Testing the harmonic approximation for a hindered plane rotor

(a) A plane rotor has H = −d²/dθ² + V with V = (1/4) cos θ + cos 2θ, on 2π-periodic functions and in units of its rotational constant. E₀ is its lowest energy. Let C be the estimate of E₀ from the harmonic approximation at the minimum of V. Prove or refute the claim E₀ ≥ C.
(b) As in (a), with V = (1/2) cos θ + cos 2θ.
(c) As in (a), with V = 2 cos θ + cos 2θ.

Bounds are rounded outwards (lower ones down, upper ones up), and in the proof C is rounded towards E₀. Gaps and percentages come from the rounded numbers as printed.

(a) The ground state has no node, so work among states even in θ. With c = cos θ ∈ [−1, 1], V = 2c² + c/4 − 1.

V has its least value −129/128 at c = −1/16, where its second derivative in θ is 255/64. So C = −129/128 + √(255/128) > 0.403.

Take ψ = 1 − c/2, so that ψ′ = (1/2) sin θ. Averaging over the normalized measure, ⟨cⁿ⁺²⟩/⟨cⁿ⟩ = (n + 1)/(n + 2) and odd moments vanish, so ⟨c²⟩ = 1/2 and ⟨c⁴⟩ = 3/8. Then
  norm = ⟨c²/4 − c + 1⟩ = 1/8 + 1 = 9/8
  kinetic = ⟨−c²/4 + 1/4⟩ = −1/8 + 1/4 = 1/8
  potential = ⟨c⁴/2 − 31c³/16 + 3c²/2 + 5c/4 − 1⟩ = 3/16 + 3/4 − 1 = −1/16
and E₀ ≤ (1/8 − 1/16)/(9/8) = 1/18 < 0.056. That is less than C, so the claim is false.

A valid lower bound. For real W(θ), integrating ‖ψ′ + Wψ‖² by parts gives H = A†A + U, with A = d/dθ + W and U = V + W′ − W². As A†A ≥ 0, E₀ ≥ inf U, and a number lies under U if the difference can be written with no negative term. With W = (bc + a) sin θ, U = b²c⁴ + 2abc³ + (a² − b² + 2b + 2)c² + (−2ab + a + 1/4)c − a² − b − 1, and inf U is largest near a = −0.114 and b = −0.858. For W = (−7c/8 − 1/8) sin θ,
  W′ = −7c²/4 − c/8 + 7/8 and W² = −49c⁴/64 − 7c³/32 + 3c²/4 + 7c/32 + 1/64
  U = 49c⁴/64 + 7c³/32 − c²/2 − 3c/32 − 9/64
  U + 6/25 = (49/64)(c² + c/7 − 7/20)² + (11/832)(c − 13/20)² + 59c²/8320 ≥ 0
so E₀ ≥ −6/25 = −0.24.

So −0.240 ≤ E₀ ≤ 0.056, a gap of 34% of the zero-point energy (0.871). Numerically (uncertified) E₀ ≈ −0.1366. On the same scale the lower bound misses it by 12%, and the upper by 22%. C ≈ 0.4036 lies above the numerical E₀ by 62% of that scale.

(b) With c = cos θ ∈ [−1, 1], V = 2c² + c/2 − 1.

V has its least value −33/32 at c = −1/8, where its second derivative in θ is 63/16. So C = −33/32 + √(63/32) = 3√14/8 − 33/32 > 0.371.

Take ψ = 1 − c/2, so that ψ′ = (1/2) sin θ. Averaging over the normalized measure, ⟨cⁿ⁺²⟩/⟨cⁿ⟩ = (n + 1)/(n + 2) and odd moments vanish, so ⟨c²⟩ = 1/2 and ⟨c⁴⟩ = 3/8. Then
  norm = ⟨c²/4 − c + 1⟩ = 1/8 + 1 = 9/8
  kinetic = ⟨−c²/4 + 1/4⟩ = −1/8 + 1/4 = 1/8
  potential = ⟨c⁴/2 − 15c³/8 + 5c²/4 + 3c/2 − 1⟩ = 3/16 + 5/8 − 1 = −3/16
and E₀ ≤ (1/8 − 3/16)/(9/8) = −1/18 < −0.055. That is less than C, so the claim is false.

A valid lower bound. With W = (bc + a) sin θ, U = b²c⁴ + 2abc³ + (a² − b² + 2b + 2)c² + (−2ab + a + 1/2)c − a² − b − 1, and inf U is largest near a = −0.226 and b = −0.846. For W = (−4c/5 − 11/50) sin θ,
  W′ = −8c²/5 − 11c/50 + 4/5 and W² = −16c⁴/25 − 44c³/125 + 1479c²/2500 + 44c/125 + 121/2500
  U = 16c⁴/25 + 44c³/125 − 479c²/2500 − 9c/125 − 621/2500
  U + 11/40 = (16/25)(c² + 11c/40 − 1/5)² + (2/125)(c − 1/20)² + 3/3125 ≥ 0
so E₀ ≥ −11/40 = −0.275.

So −0.275 ≤ E₀ ≤ −0.055, a gap of 26% of the zero-point energy (0.851). Numerically (uncertified) E₀ ≈ −0.1801. On the same scale the lower bound misses it by 11%, and the upper by 15%. C ≈ 0.3719 lies above the numerical E₀ by 65% of that scale.

(c) With c = cos θ ∈ [−1, 1], V = 2c² + 2c − 1.

V has its least value −3/2 at c = −1/2, where its second derivative in θ is 3. So C = −3/2 + √(3/2) = √6/2 − 3/2 > −0.276.

Take ψ = 1 − 3c/4, so that ψ′ = (3/4) sin θ. Averaging over the normalized measure, ⟨cⁿ⁺²⟩/⟨cⁿ⟩ = (n + 1)/(n + 2) and odd moments vanish, so ⟨c²⟩ = 1/2 and ⟨c⁴⟩ = 3/8. Then
  norm = ⟨9c²/16 − 3c/2 + 1⟩ = 9/32 + 1 = 41/32
  kinetic = ⟨−9c²/16 + 9/16⟩ = −9/32 + 9/16 = 9/32
  potential = ⟨9c⁴/8 − 15c³/8 − 25c²/16 + 7c/2 − 1⟩ = 27/64 − 25/32 − 1 = −87/64
and E₀ ≤ (9/32 − 87/64)/(41/32) = −69/82 < −0.841. That is less than C, so the claim is false.

A valid lower bound. With W = (bc + a) sin θ, U = b²c⁴ + 2abc³ + (a² − b² + 2b + 2)c² + (−2ab + a + 2)c − a² − b − 1, and inf U is largest near a = −0.777 and b = −0.695. For W = (−2c/3 − 3/4) sin θ,
  W′ = −4c²/3 − 3c/4 + 2/3 and W² = −4c⁴/9 − c³ − 17c²/144 + c + 9/16
  U = 4c⁴/9 + c³ + 113c²/144 + c/4 − 43/48
  U + 37/40 = 4c⁴/9 + c³ + 113c²/144 + c/4 + 7/240 = (4/9)(c² + 9c/8 + 1/4)² + 1/720 ≥ 0
so E₀ ≥ −37/40 = −0.925.

So −0.925 ≤ E₀ ≤ −0.841, a gap of 13% of the zero-point energy (0.640). Numerically (uncertified) E₀ ≈ −0.8605. On the same scale the lower bound misses it by 10%, and the upper by 3.0%. C ≈ −0.2753 lies above the numerical E₀ by 91% of that scale.